A Robin wall in a cubic potential

(a) A particle on x > 0, with ψ′(0) = (1/2)ψ(0), has H = −d²/dx² + V with V = x³/2 (ħ²/2m = 1). Enclose its lowest energy E₀.
(b) As in (a), with V = x³.
(c) As in (a), with V = 4x³.

Bounds are rounded outwards (lower ones down, upper ones up). Gaps and percentages come from the rounded numbers as printed.

(a) The energy is ∫(ψ′² + Vψ²) + (1/2)ψ(0)². Completing the square with any W gives ∫((ψ′ + Wψ)² + Uψ²), with U = V + W′ − W², plus a boundary term. The boundary term is (W(0) + 1/2)ψ(0)², so W(0) = −1/2 gives E₀ ≥ inf U.

With W = ax − 1/2, inf U is largest near a = 1.26. For W = 5x/4 − 1/2, U = x³/2 + 5/4 − (25x²/16 − 5x/4 + 1/4), and
  U − 1 = x³/2 − 25x²/16 + 5x/4 = (1/2)x(x − 25/16)² + 15x/512 ≥ 0
so E₀ ≥ 1.

Upper bound. In this form of the energy a trial state needs no condition at 0. Take ψ = (1 + 5x/2)φ with φ = e^(−3x/2), so that ψ′/φ = 1 − 15x/4. Averaging over the normalized φ², ⟨xⁿ⁺¹⟩/⟨xⁿ⟩ = (n + 1)/3, so ⟨x⟩ = 1/3, ⟨x²⟩ = 2/9, ⟨x³⟩ = 2/9, ⟨x⁴⟩ = 8/27 and ⟨x⁵⟩ = 40/81. Then
  norm = ⟨25x²/4 + 5x + 1⟩ = 25/18 + 5/3 + 1 = 73/18
  kinetic = ⟨225x²/16 − 15x/2 + 1⟩ = 25/8 − 5/2 + 1 = 13/8
  potential = ⟨25x⁵/8 + 5x⁴/2 + x³/2⟩ = 125/81 + 20/27 + 1/9 = 194/81
Also ψ(0)²/∫φ² = 3, so E₀ ≤ (13/8 + 194/81 + 3/2)/(73/18) = 49/36 < 1.362.

Take ψ = (1 + 5x/2 + 6x²)φ with φ = e^(−5x/2), so that ψ′/φ = 23x/4 − 15x². Averaging over the normalized φ², ⟨xⁿ⁺¹⟩/⟨xⁿ⟩ = (n + 1)/5, so ⟨x⟩ = 1/5, ⟨x²⟩ = 2/25, ⟨x³⟩ = 6/125, ⟨x⁴⟩ = 24/625, ⟨x⁵⟩ = 24/625, ⟨x⁶⟩ = 144/3125 and ⟨x⁷⟩ = 1008/15625. Then
  norm = ⟨36x⁴ + 30x³ + 73x²/4 + 5x + 1⟩ = 864/625 + 36/25 + 73/50 + 1 + 1 = 7853/1250
  kinetic = ⟨225x⁴ − 345x³/2 + 529x²/16⟩ = 216/25 − 207/25 + 529/200 = 601/200
  potential = ⟨18x⁷ + 15x⁶ + 73x⁵/8 + 5x⁴/2 + x³/2⟩ = 18144/15625 + 432/625 + 219/625 + 12/125 + 3/125 = 36294/15625
Also ψ(0)²/∫φ² = 5, so E₀ ≤ (601/200 + 36294/15625 + 5/2)/(7853/1250) < 1.246.

So 1.000 ≤ E₀ ≤ 1.246, a gap of 20% of the zero-point energy. Numerically (uncertified) E₀ ≈ 1.2063. On the same scale the lower bound misses it by 17%, and the upper bounds 1.362 and 1.246 by 13% and 3.3%.

(b) The boundary term is (W(0) + 1/2)ψ(0)², so W(0) = −1/2 gives E₀ ≥ inf U.

With W = ax − 1/2, inf U is largest near a = 1.59. For W = 25x/16 − 1/2, U = x³ + 25/16 − (625x²/256 − 25x/16 + 1/4), and
  U − 21/16 = x³ − 625x²/256 + 25x/16 = x(x − 5/4)² + 15x²/256 ≥ 0
so E₀ ≥ 21/16 > 1.31.

Upper bound. Take ψ = (1 + 3x)φ with φ = e^(−2x), so that ψ′/φ = 1 − 6x. Averaging over the normalized φ², ⟨xⁿ⁺¹⟩/⟨xⁿ⟩ = (n + 1)/4, so ⟨x⟩ = 1/4, ⟨x²⟩ = 1/8, ⟨x³⟩ = 3/32, ⟨x⁴⟩ = 3/32 and ⟨x⁵⟩ = 15/128. Then
  norm = ⟨9x² + 6x + 1⟩ = 9/8 + 3/2 + 1 = 29/8
  kinetic = ⟨36x² − 12x + 1⟩ = 9/2 − 3 + 1 = 5/2
  potential = ⟨9x⁵ + 6x⁴ + x³⟩ = 135/128 + 9/16 + 3/32 = 219/128
Also ψ(0)²/∫φ² = 4, so E₀ ≤ (5/2 + 219/128 + 2)/(29/8) = 795/464 < 1.72.

So 1.31 ≤ E₀ ≤ 1.72, a gap of 27% of the zero-point energy. Numerically (uncertified) E₀ ≈ 1.530. On the same scale the lower bound misses it by 14%, and the upper by 12%.

(c) The boundary term is (W(0) + 1/2)ψ(0)², so W(0) = −1/2 gives E₀ ≥ inf U.

With W = ax − 1/2, inf U is largest near a = 2.52. For W = 5x/2 − 1/2, U = 4x³ + 5/2 − (25x²/4 − 5x/2 + 1/4), and
  U − 9/4 = 4x³ − 25x²/4 + 5x/2 = 4x(x − 25/32)² + 15x/256 ≥ 0
so E₀ ≥ 9/4 = 2.25.

Upper bound. Take ψ = (1 + 4x)φ with φ = e^(−5x/2), so that ψ′/φ = 3/2 − 10x. Averaging over the normalized φ², ⟨xⁿ⁺¹⟩/⟨xⁿ⟩ = (n + 1)/5, so ⟨x⟩ = 1/5, ⟨x²⟩ = 2/25, ⟨x³⟩ = 6/125, ⟨x⁴⟩ = 24/625 and ⟨x⁵⟩ = 24/625. Then
  norm = ⟨16x² + 8x + 1⟩ = 32/25 + 8/5 + 1 = 97/25
  kinetic = ⟨100x² − 30x + 9/4⟩ = 8 − 6 + 9/4 = 17/4
  potential = ⟨64x⁵ + 32x⁴ + 4x³⟩ = 1536/625 + 768/625 + 24/125 = 2424/625
Also ψ(0)²/∫φ² = 5, so E₀ ≤ (17/4 + 2424/625 + 5/2)/(97/25) = 26571/9700 < 2.74.

Take ψ = (1 + 7x/2 + 21x²/2)φ with φ = e^(−7x/2), so that ψ′/φ = 35x/4 − 147x²/4. Averaging over the normalized φ², ⟨xⁿ⁺¹⟩/⟨xⁿ⟩ = (n + 1)/7, so ⟨x⟩ = 1/7, ⟨x²⟩ = 2/49, ⟨x³⟩ = 6/343, ⟨x⁴⟩ = 24/2401, ⟨x⁵⟩ = 120/16807, ⟨x⁶⟩ = 720/117649 and ⟨x⁷⟩ = 720/117649. Then
  norm = ⟨441x⁴/4 + 147x³/2 + 133x²/4 + 7x + 1⟩ = 54/49 + 9/7 + 19/14 + 1 + 1 = 563/98
  kinetic = ⟨21609x⁴/16 − 5145x³/8 + 1225x²/16⟩ = 27/2 − 45/4 + 25/8 = 43/8
  potential = ⟨441x⁷ + 294x⁶ + 133x⁵ + 28x⁴ + 4x³⟩ = 6480/2401 + 4320/2401 + 2280/2401 + 96/343 + 24/343 = 13920/2401
Also ψ(0)²/∫φ² = 7, so E₀ ≤ (43/8 + 13920/2401 + 7/2)/(563/98) < 2.56.

So 2.25 ≤ E₀ ≤ 2.56, a gap of 13% of the zero-point energy. Numerically (uncertified) E₀ ≈ 2.478. On the same scale the lower bound misses it by 9.2%, and the upper bounds 2.74 and 2.56 by 11% and 3.3%.